Electrons at fillings 1/9, 1/3 and 1/2 of graphene's N = 1 Landau level, between two metal gates

Spin-polarized electrons on the infinite plane are confined to graphene's N = 1 Landau level, with ν particles per flux quantum. Lengths are in magnetic lengths ℓ, and energies in e²/ℓ. Metal planes lie at distance 8 on both sides. The pair potential is v(r) = Σⱼ (−1)ʲ/√(r² + 256j²), summed over all integers j, with transform v̂(k) = 2π tanh(8k)/k. The level's form factor is F = 1 − (1/4)x, with x = k². We bound ε, the least interaction energy per particle less the uniform mean field, in this projected model.

Bounds are rounded outwards: lower ones and their terms down, and upper ones (the trial states' energies) up. Gaps and percentages come from the printed numbers.

The guiding centres Rⱼ have a structure factor s = ⟨|Σⱼ exp(ik·Rⱼ)|²⟩/N ≥ 0, averaged over angles and without the mean density's peak. Write x = k² and [f] = ∫s f exp(−x/2) dx. A particle has on average aₘ = 2ν − 2(−1)ᵐ + [Lₘ] ≥ 0 partners of relative angular momentum m, with Laguerre's Lₘ(x). The statistics make aₘ = 0 for even m. With U = (1 − (1/4)x)² v̂/(4π), ε = ε₀ + [U]/2, where ε₀ = −½∫U exp(−x/2) dx = −0.38794, rounded down. Since s ≥ 0, any W ≤ U has [W] ≤ [U]. A certificate is a W whose moment the constraints bound from below. Interval arithmetic proves each inequality for all x > 0.

Those are the pair constraints. For three-fermion operators O, ⟨O†O + OO†⟩ ≥ 0 gives matrix conditions on the same unknowns. T2 is for a pair with odd m and a hole with angular momentum j about it, up to some m + j. Its diagonal is aₘ/4 + [ψ] ≥ 1, where ψ = 2(i!/(i + l)!) xˡ Lᵢ⁽ˡ⁾(x)² exp(−x/2), i = min(m, j) and l = |m − j|. T1 is for three particles, up to some total angular momentum, and starts with 3a₁ + a₃ ≥ 16 − 16/(3ν).

ν = 1/9.
W = 0.368L₀ + 0.193L₁ + 0.099L₂ + 0.04L₃ + 0.016L₄ + 0.006L₅ = 0.722 − 0.605x + 0.375x²/2 − 0.164x³/6 + 0.046x⁴/24 − 0.006x⁵/120 ≤ U

x | 0.5 | 1.1 | 2 | 4.9 | 7 | 12.9
U | 0.5414 | 0.2506 | 0.0884 | 0.0114 | 0.1063 | 0.6892
W | 0.4631 | 0.2497 | 0.0724 | 0.0073 | 0.0607 | 0.6586

So [W] = 0.488 − 1.444ν + 0.193a₁ + 0.04a₃ + 0.006a₅, and ε ≥ −0.38794 + 0.16377 = −0.22417.

ν = 1/3. Use T2 for m = 1 and j = 2, with ψ = x(2 − x)² exp(−x/2). The optimum with pair constraints alone violates it, with a₁/4 + [ψ] = 0.851.
W = 0.2302L₀ + 0.105125L₁ + 0.0369L₂ + 0.0034L₃ + 0.0177ψ = 0.375625 − 0.189125x + 0.0471x²/2 − 0.0034x³/6 + 0.0177ψ ≤ U

x | 0.5 | 1 | 2.4 | 4 | 5.9 | 12.8
U | 0.5414 | 0.2812 | 0.0516 | 0 | 0.0464 | 0.6764
W | 0.3024 | 0.2202 | 0.0516 | −0.0020 | 0.0463 | 0.6688

So [W] = 0.33485 − 0.75125ν + 0.1007a₁ + 0.0034a₃ + 0.0177(a₁/4 + [ψ] − 1), and ε ≥ −0.38794 + 0.04221 = −0.34573.

ν = 1/2. Use T2 for m = 1 and j = 4, with ψ = (1/12)x³(4 − x)² exp(−x/2). The optimum with pair constraints alone violates it, with a₁/4 + [ψ] = 0.577.
W = 0.326L₀ + 0.191L₁ + 0.077L₂ + 0.06L₃ + 0.02L₄ − 0.002L₆ + 0.044ψ = 0.672 − 0.593x + 0.347x²/2 − 0.1x³/6 − 0.01x⁴/24 + 0.012x⁵/120 − 0.002x⁶/720 + 0.044ψ ≤ U

x | 0.5 | 1 | 2.4 | 5 | 7 | 10 | 18.9
U | 0.5414 | 0.2812 | 0.0516 | 0.0140 | 0.1063 | 0.3558 | 1.596
W | 0.4211 | 0.2555 | 0.0505 | 0.0075 | 0.0011 | −0.6297 | 0.7373

So [W] = 0.032 + 0.044(a₁/4 + [ψ] − 1) + 0.06(3a₁ + a₃ − 16/3), and ε ≥ −0.38794 + 0.01600 = −0.37194.

Upper bounds come from Hartree–Fock states. Uniform occupation gives νε₀, and each density wave adds its direct energy less its exchange. Laughlin's 1/p state has aₘ = 0 for m < p, so its energy is at most the largest that the constraints then allow. Each crystal starts as named and is iterated towards self-consistency, which changes its pattern where marked. One crystal that converged poorly is left out.

State | ν = 1/9 | ν = 1/3 | ν = 1/2
uniform occupation | −0.0431 | −0.1293 | −0.1939
stripes | −0.1655 (period 6.2) | −0.2726 (period 4.3) | −0.3081 (period 4.1)
triangular Wigner crystal | −0.2012 | −0.3035 | −0.3188
triangular crystal of 2-particle bubbles | −0.1898 (relaxed to a honeycomb) | −0.2586 | −0.3097
Laughlin fluid | 0.0240 (1/9) | −0.1007 (1/3) | –
triangular crystal of 3-particle bubbles | – | – | −0.2918
domains of Laughlin's 1/3 and 2/3 | – | – | 0.0258

Optimized lower bounds follow, first from the pair constraints up to a given m, and last with one group of them left out.

Constraints | ν = 1/9 | ν = 1/3 | ν = 1/2 | Time
s ≥ 0 alone | −0.3880 | −0.3880 | −0.3880 | –
m ≤ 1 | −0.3313 | −0.3760 | −0.3880 | 0.02 s
m ≤ 3 | −0.2438 | −0.3483 | −0.3880 | 0.04 s
m ≤ 5 | −0.2224 | −0.3483 | −0.3880 | 0.04 s
m ≤ 7 | −0.2136 | −0.3483 | −0.3836 | 0.04 s
m ≤ 11 | −0.2080 | −0.3468 | −0.3833 | 0.07 s
m ≤ 15 | −0.2073 | −0.3462 | −0.3833 | 0.08 s
m ≤ 19 | −0.2073 | −0.3462 | −0.3833 | 0.09 s
pairs and T1 to 15 | −0.2073 | −0.3462 | −0.3644 | 0.2 s
pairs and T2 to 4 | −0.2073 | −0.3444 | −0.3816 | 0.1 s
pairs and T2 to 10 | −0.2073 | −0.3371 | −0.3594 | 0.3 s
pairs and T1 to 15 and T2 to 16 | −0.2072 | −0.3353 | −0.3578 | 1.2 s
m ≤ 19 without the statistics' zeros | −0.2073 | −0.3478 | −0.3861 | –
m ≤ 19 without aₘ ≥ 0 | −0.3801 | −0.3821 | −0.3835 | –

With gaps relative to the best trial state's gain over uniform occupation:
At ν = 1/9, −0.2072 ≤ ε ≤ −0.2012 (3.8%); T1 and T2 close 1.6% of the gap that pairs leave.
At ν = 1/3, −0.3353 ≤ ε ≤ −0.3035 (18%); T1 and T2 close 26% of the gap that pairs leave.
At ν = 1/2, −0.3578 ≤ ε ≤ −0.3188 (31%); T1 and T2 close 40% of the gap that pairs leave.

The first amplitudes at the relaxations' optima are uncertified, and 0 means under 0.0005.

m | 1 | 3 | 5 | 7
pseudopotential Vₘ | 0.407 | 0.210 | 0.143 | 0.109
ν = 1/9: aₘ with pair constraints | 0 | 0 | 0 | 0
with T1 and T2 | 0 | 0 | 0 | 0
in the best trial state | 0 | 0.0007 | 0.01 | 0.06
ν = 1/3: aₘ with pair constraints | 0 | 0.38 | 4.95 | 0.89
with T1 and T2 | 0 | 1.48 | 2.35 | 1.26
in the best trial state | 0.28 | 1.40 | 2.08 | 1.52
ν = 1/2: aₘ with pair constraints | 0.17 | 4.62 | 1.64 | 0
with T1 and T2 | 0.71 | 3.20 | 2.04 | 1.27
in the best trial state | 1.17 | 2.57 | 1.99 | 1.50